A particle in a polyiamond of 39 triangles

·· ·· ·· ·· ·· ·· ▲A ▼B ▲C ·· ·· ··
·· ·· ·· ·· ▼D ▲E ▼F ▲G ▼H ▲I ▼J ··
▲K ·· ▲L ▼M ▲N ▼O ▲P ▼Q ▲R ▼S ·· ··
▼T ▲U ▼V ▲W ▼X ▲Y ▼Z ▲a ▼b ▲c ▼d ▲e
·· ▼f ·· ▼g ▲h ▼i ▲j ▼k ▲l ▼m ·· ··

These equilateral triangles of side 1 are joined along their common edges. Bound the lowest eigenvalue λ₁ of the continuum −∇² with hard walls. How fast do the bounds converge?

Bounds are rounded outwards (lower ones down, upper ones up), and the tabulated levels μ are rounded down. Gaps and errors come from the printed numbers.

The area is 39√3/4, so Faber–Krahn gives λ₁ ≥ 1.075. Along the three lattice directions, chord lengths ℓ are at most (6, 5, 4) in Z; (6, 4, 4) in a and b; (5, 4, 4) in E, F, G, O, P and Q. Each chord costs at least π²/ℓ², |∇ψ|² is 2/3 of the three squared derivatives' sum, and no triangle, listed or not, has a smaller Σ1/ℓ² than the first, so λ₁ ≥ (2π²/3)(1/36 + 1/25 + 1/16) ≥ 0.8571.

Crouzeix–Raviart functions are linear on each triangle and match only at edge midpoints. Their lowest level μ obeys μu = 16u − 4s, where s sums u over the other edges of an edge's two triangles. By Collatz–Wielandt, the largest s/u for any positive u on the 47 inner edges bounds μ from below:

edge | u | s | s/u ≤
AB | 13 | 35 + 11 = 46 | 3.539
AF | 35 | 13 + 54 + 60 = 127 | 3.629
BC | 11 | 13 + 27 = 40 | 3.637
CH | 27 | 11 + 54 + 34 = 99 | 3.667
DE | 34 | 54 + 69 = 123 | 3.618
EF | 54 | 35 + 34 + 69 + 60 = 198 | 3.667
EO | 69 | 34 + 54 + 73 + 90 = 251 | 3.638
FG | 60 | 35 + 54 + 54 + 78 = 221 | 3.684
GH | 54 | 27 + 60 + 78 + 34 = 199 | 3.686
GQ | 78 | 60 + 54 + 93 + 78 = 285 | 3.654
HI | 34 | 27 + 54 + 17 + 27 = 125 | 3.677
IJ | 17 | 34 + 27 = 61 | 3.589
IS | 27 | 34 + 17 + 47 = 98 | 3.630
KT | 3 | 9 | 3.000
LM | 17 | 19 + 43 = 62 | 3.648
LV | 19 | 17 + 19 + 33 = 69 | 3.632
MN | 43 | 17 + 73 + 66 = 156 | 3.628
NO | 73 | 69 + 43 + 66 + 90 = 268 | 3.672
NX | 66 | 43 + 73 + 54 + 72 = 242 | 3.667
OP | 90 | 69 + 73 + 93 + 96 = 331 | 3.678
PQ | 93 | 78 + 90 + 96 + 78 = 342 | 3.678
PZ | 96 | 90 + 93 + 85 + 85 = 353 | 3.678
QR | 78 | 78 + 93 + 47 + 68 = 286 | 3.667
RS | 47 | 27 + 78 + 68 = 173 | 3.681
Rb | 68 | 78 + 47 + 72 + 51 = 248 | 3.648
TU | 9 | 3 + 19 + 8 = 30 | 3.334
UV | 19 | 19 + 9 + 8 + 33 = 69 | 3.632
Uf | 8 | 9 + 19 = 28 | 3.500
VW | 33 | 19 + 19 + 54 + 28 = 120 | 3.637
WX | 54 | 66 + 33 + 28 + 72 = 199 | 3.686
Wg | 28 | 33 + 54 + 16 = 103 | 3.679
XY | 72 | 66 + 54 + 85 + 60 = 265 | 3.681
YZ | 85 | 96 + 72 + 60 + 85 = 313 | 3.683
Yi | 60 | 72 + 85 + 30 + 34 = 221 | 3.684
Za | 85 | 96 + 85 + 72 + 60 = 313 | 3.683
ab | 72 | 68 + 85 + 60 + 51 = 264 | 3.667
ak | 60 | 85 + 72 + 34 + 30 = 221 | 3.684
bc | 51 | 68 + 72 + 22 + 24 = 186 | 3.648
cd | 22 | 51 + 24 + 6 = 81 | 3.682
cm | 24 | 51 + 22 + 15 = 88 | 3.667
de | 6 | 22 | 3.667
gh | 16 | 28 + 30 = 58 | 3.625
hi | 30 | 60 + 16 + 34 = 110 | 3.667
ij | 34 | 60 + 30 + 34 = 124 | 3.648
jk | 34 | 60 + 34 + 30 = 124 | 3.648
kl | 30 | 60 + 34 + 15 = 109 | 3.634
lm | 15 | 24 + 30 = 54 | 3.600

So μ ≥ 16 − 4×199/54 = 34/27, from GH and WX. Liu's bound 1/λ₁ ≤ 1/μ + (0.1893h)² allows for what such functions miss on triangles of side h. With h = 1 it gives λ₁ ≥ 1.204. From above, take a continuous piecewise linear ψ with these values on the lattice with h = 1/2, where dots lie on the wall:

                             ·   ·   ·
                           ·   3   3   ·
                 ·   ·   ·   5   7   5   ·   ·   ·
                   ·   3   8  11  10   6   2   ·
     ·       ·   ·   ·  10  15  15  11   5   ·
   ·   ·   ·   3   7  12  17  19  15   8   ·
 ·   0   ·   3   8  13  18  20  18  12   ·   ·   ·
   ·   0   2   5  11  15  18  18  14   8   2   0   ·
     ·   0   ·   6  10  14  14  13   9   4   ·   ·   ·
       ·   ·   ·   4   7   8   8   6   4   ·
         ·       ·   ·   ·   ·   ·   ·   ·

With Σψ² = 6048 and Σψψ′ = 16350 over neighbouring pairs, λ₁ ≤ 32(18144 − 16350)/(18144 + 16350) ≤ 1.665. On finer meshes, the same two methods give:

h | edges | μ | lower | upper | gap/upper | time
1/2 | 211 | 1.4497 | 1.4311 | 1.6512 | 13% | 10 ms
1/4 | 890 | 1.500067 | 1.49504 | 1.57706 | 5.2% | 20 ms
1/8 | 3652 | 1.520569 | 1.51927 | 1.55127 | 2.1% | 70 ms
1/16 | 14792 | 1.5289972 | 1.52867 | 1.54159 | 0.84% | 0.9 s (also bounding λ₂ to λ₅)

Given λ₂ ≥ 3.15 from the last mesh, Lehmann–Goerisch with 3485 quartic functions narrows this to 1.535058 ≤ λ₁ ≤ 1.535117.

Against λ₁ ≈ 1.53509, halving h divides the lower bound's error by 2.60, 2.53 and 2.46 in turn, and the upper bound's by 2.77, 2.59 and 2.49. The widest corners are 300°, where ψ grows as r^(3/5), so the factor should tend to 2^(6/5) = 2.30 rather than 4.